Ground-state positivity for the XYZ model on an open chain of three sites

Each site has a spin ½ with Pauli matrices X, Y, Z, and a string is a product of these. Without a trial state, bound ⟨O⟩ from below in every ground state, for
  (a) H = −X₁X₂ − X₂X₃ − Y₁Y₂ − Y₂Y₃ + 2Z₁Z₂ + 2Z₂Z₃
    O = Y₁Y₂
  (b) H = X₁X₂ + X₂X₃ + 2Y₁Y₂ + 2Y₂Y₃ + 4Z₁Z₂ + 4Z₂Z₃
    O = −X₂X₃
  (c) H = 2X₁X₂ + 2X₂X₃ + Y₁Y₂ + Y₂Y₃ + Z₁Z₂ + Z₂Z₃
    O = −X₁X₂

Lower bounds are rounded down. Percentages come from the rounded numbers as printed.

(a) No operator A can lower a ground state's energy E₀, so ⟨A†[H, A]⟩ = ⟨A†(H − E₀)A⟩ ≥ 0. Write Re for the Hermitian part. A commutator with H has mean 0 in any eigenstate. Take
  A₁ = 3X₂ + iY₁Z₂ + 2X₁ − 4X₃ − 2iZ₂Y₃ − 7iZ₁Y₂ + 5iY₂Z₃
    [H, A₁] = −10X₁ + 16iZ₁Y₂ − 10X₂ + 14iY₁Z₂ + 10X₁Z₂Z₃ + 2X₃ − 2Y₁Y₂X₃ + 4iY₂Z₃ − 14Z₁Z₂X₃ − 10iZ₂Y₃ − 2Y₁X₂Y₃ − 8Z₁X₂Z₃ + 4X₁Y₂Y₃
    Re(A₁†[H, A₁]) = −116 − 74X₁X₂ − 40Z₁Z₂ − 24X₁X₃ + 146Y₁Y₂ + 88X₂X₃ − 34Z₂Z₃ − 10Y₂Y₃ − 82Y₁Y₃ − 10Z₁Z₃
  A₂ = 2Z₂ − iY₁X₂ + 2iX₁Y₂ − 2iY₂X₃ + 7Z₁
    [H, A₂] = −10iX₁Y₂ − 6Z₁ + 2Z₂ + 10iY₁X₂ + 4iY₂X₃ − 8Z₁X₂X₃ − 4iX₂Y₃ + 2Y₁Z₂Y₃ + 4Z₃ + 4Y₁Y₂Z₃ + 8X₁X₂Z₃
    Re(A₂†[H, A₂]) = −76 + 60X₁X₂ + 16Z₁Z₂ + 36X₁X₃ + 64Y₁Y₂ − 52X₂X₃ + 18Y₂Y₃ + 16Y₁Y₃ − 4Z₂Z₃ + 44Z₁Z₃
  i[H, Y₁Z₂X₃]/2 = −Y₁Y₂ + X₂X₃ + 2X₁X₃ − 2Y₁Y₃, whose mean is 0
  i[H, Y₁X₂Z₃]/2 = Z₁Z₃ − Y₁Y₃ − Z₂Z₃ − 2Y₁Y₂, whose mean is 0
Let W = 3Re(A₁†[H, A₁]) + 4Re(A₂†[H, A₂]) − 36(i[H, Y₁Z₂X₃]/2) − 115(i[H, Y₁X₂Z₃]/2), and compare it with O term by term:
operator | coefficient in W | in 960·O
Y₁Y₂ | 3·146 + 4·64 − 36·(−1) − 115·(−2) = 960 | 960
X₁X₂ | 3·(−74) + 4·60 = 18 | 0
Z₁Z₂ | 3·(−40) + 4·16 = −56 | 0
X₁X₃ | 3·(−24) + 4·36 − 36·2 = 0 | 0
X₂X₃ | 3·88 + 4·(−52) − 36 = 20 | 0
Z₂Z₃ | 3·(−34) + 4·(−4) − 115·(−1) = −3 | 0
Y₂Y₃ | 3·(−10) + 4·18 = 42 | 0
Y₁Y₃ | 3·(−82) + 4·16 − 36·(−2) − 115·(−1) = 5 | 0
Z₁Z₃ | 3·(−10) + 4·44 − 115 = 31 | 0
1 | 3·(−116) + 4·(−76) = −652 | 0
So 960·O = W + 652 − 18X₁X₂ + 56Z₁Z₂ − 20X₂X₃ + 3Z₂Z₃ − 42Y₂Y₃ − 5Y₁Y₃ − 31Z₁Z₃. As ⟨W⟩ ≥ 0 and no string's mean exceeds 1 in size, ⟨O⟩ ≥ (652 − 18 − 56 − 20 − 3 − 42 − 5 − 31)/960 = 159/320 ≥ 0.4968.

Numerically (uncertified) the least mean is 0.577, of which the bound proves 86%.

(b) Take
  A₁ = 5Z₂ + iY₂X₃ + 2iX₁Y₂ + 4iY₁X₂ − 7iX₂Y₃ + 7Z₁ − 8Z₃
    [H, A₁] = 18iX₁Y₂ − 6X₁Z₂X₃ − 18Z₂ + 6iY₁X₂ − 42iY₂X₃ + 18Z₃ + 8Z₁X₂X₃ + 36iX₂Y₃ − 12Y₁Z₂Y₃ − 32Y₁Y₂Z₃ + 56Z₁Y₂Y₃ + 16X₁X₂Z₃
    Re(A₁†[H, A₁]) = −468 − 38X₁X₂ − 176X₁X₃ − 442Z₁Z₂ + 88Y₁Y₂ − 598X₂X₃ + 404Z₂Z₃ − 220Y₂Y₃ − 38Y₁Y₃ + 110Z₁Z₃
  A₂ = 2X₁X₂Y₃ + 3Y₂ + 5Z₁Z₂Y₃ − 4iZ₂X₃
    [H, A₂] = 32Y₃ − 2iX₁Z₂ − 8X₁Y₂X₃ + 4iX₁Z₃ + 6iZ₂X₃ − 8Y₂ + 16Y₁X₂X₃ − 4iZ₁X₂ − 24iX₂Z₃ − 40iZ₁X₃
    Re(A₂†[H, A₂]) = −48 + 38X₁X₂ + 208Y₂Y₃ + 308Z₁Z₂ − 416Z₂Z₃ − 58X₂X₃ − 64Y₁Y₂ + 62Z₁Z₃ + 2Y₁Y₃ + 32X₁X₃
  i[H, Y₁Z₂X₃]/2 = Y₁Y₂ − 2X₂X₃ + 4X₁X₃ − 4Y₁Y₃, whose mean is 0
  i[H, Z₁Y₂X₃]/2 = −Z₁Z₂ − 2X₁X₃ + 2Z₁Z₃ + 4X₂X₃, whose mean is 0
Let W = Re(A₁†[H, A₁]) + Re(A₂†[H, A₂]) − 9(i[H, Y₁Z₂X₃]/2) − 86(i[H, Z₁Y₂X₃]/2):
operator | in W | in 982·O
X₂X₃ | −598 − 58 − 9·(−2) − 86·4 = −982 | −982
X₁X₂ | −38 + 38 = 0 | 0
X₁X₃ | −176 + 32 − 9·4 − 86·(−2) = −8 | 0
Z₁Z₂ | −442 + 308 − 86·(−1) = −48 | 0
Y₁Y₂ | 88 − 64 − 9 = 15 | 0
Z₂Z₃ | 404 − 416 = −12 | 0
Y₂Y₃ | −220 + 208 = −12 | 0
Y₁Y₃ | −38 + 2 − 9·(−4) = 0 | 0
Z₁Z₃ | 110 + 62 − 86·2 = 0 | 0
1 | −468 − 48 = −516 | 0
So 982·O = W + 516 + 8X₁X₃ + 48Z₁Z₂ − 15Y₁Y₂ + 12Z₂Z₃ + 12Y₂Y₃. Thus ⟨O⟩ ≥ (516 − 8 − 48 − 15 − 12 − 12)/982 = 421/982 ≥ 0.4287.

Numerically the least mean is 0.500, of which the bound proves 86%.

(c) Take
  A₁ = 5X₁Y₂ − 4iZ₁Y₂Y₃ − 5iZ₂
    [H, A₁] = 20iZ₂ − 20X₁Y₂ + 20iX₁Z₂X₃ − 20Y₂X₃ − 10iZ₁ + 8X₁Y₃ + 10Y₁X₂ + 2X₂Y₃ − 10iX₁X₂Z₃
    Re(A₁†[H, A₁]) = −200 − 200X₁X₂ − 200X₂X₃ − 200X₁X₃ − 132Y₁Y₂ + 70Y₂Y₃ + 108Z₁Z₂ − 50Z₂Z₃ + 80Y₁Y₃ − 80Z₁Z₃
  A₂ = 7Z₂ − 7iX₁Y₂ + 10iY₂X₃ + 2iY₁X₂ + 2iX₂Y₃ + 14Z₁ + Z₃
    [H, A₂] = −4Z₂ − 12X₁Z₂X₃ − 22Z₁ − 42iY₁X₂ − 14X₁X₂Z₃ − 26iY₂X₃ + 12Z₃ + 20Z₁X₂X₃ + 10iX₂Y₃ + 8Y₁Z₂Y₃ − 4Y₁Y₂Z₃ − 4Z₁Y₂Y₃
    Re(A₂†[H, A₂]) = −648 − 738X₁X₂ + 110X₁X₃ − 124Z₁Z₂ + 128Y₁Y₂ + 176X₂X₃ + 22Z₂Z₃ − 228Y₂Y₃ + 4Y₁Y₃ + 122Z₁Z₃
  i[H, X₁Z₂Y₃]/2 = 2Y₂Y₃ − X₁X₂ − Y₁Y₃ + X₁X₃, whose mean is 0
  i[H, X₁Y₂Z₃]/2 = −2Z₂Z₃ + Z₁Z₃ − X₁X₃ + X₁X₂, whose mean is 0
Let W = Re(A₁†[H, A₁]) + Re(A₂†[H, A₂]) + 79(i[H, X₁Z₂Y₃]/2) − 14(i[H, X₁Y₂Z₃]/2):
operator | in W | in 1031·O
X₁X₂ | −200 − 738 + 79·(−1) − 14 = −1031 | −1031
X₂X₃ | −200 + 176 = −24 | 0
X₁X₃ | −200 + 110 + 79 − 14·(−1) = 3 | 0
Y₁Y₂ | −132 + 128 = −4 | 0
Y₂Y₃ | 70 − 228 + 79·2 = 0 | 0
Z₁Z₂ | 108 − 124 = −16 | 0
Z₂Z₃ | −50 + 22 − 14·(−2) = 0 | 0
Y₁Y₃ | 80 + 4 + 79·(−1) = 5 | 0
Z₁Z₃ | −80 + 122 − 14 = 28 | 0
1 | −200 − 648 = −848 | 0
So 1031·O = W + 848 + 24X₂X₃ − 3X₁X₃ + 4Y₁Y₂ + 16Z₁Z₂ − 5Y₁Y₃ − 28Z₁Z₃. Thus ⟨O⟩ ≥ (848 − 24 − 3 − 4 − 16 − 5 − 28)/1031 = 768/1031 ≥ 0.7449.

Numerically the least mean is 0.789, of which the bound proves 94%.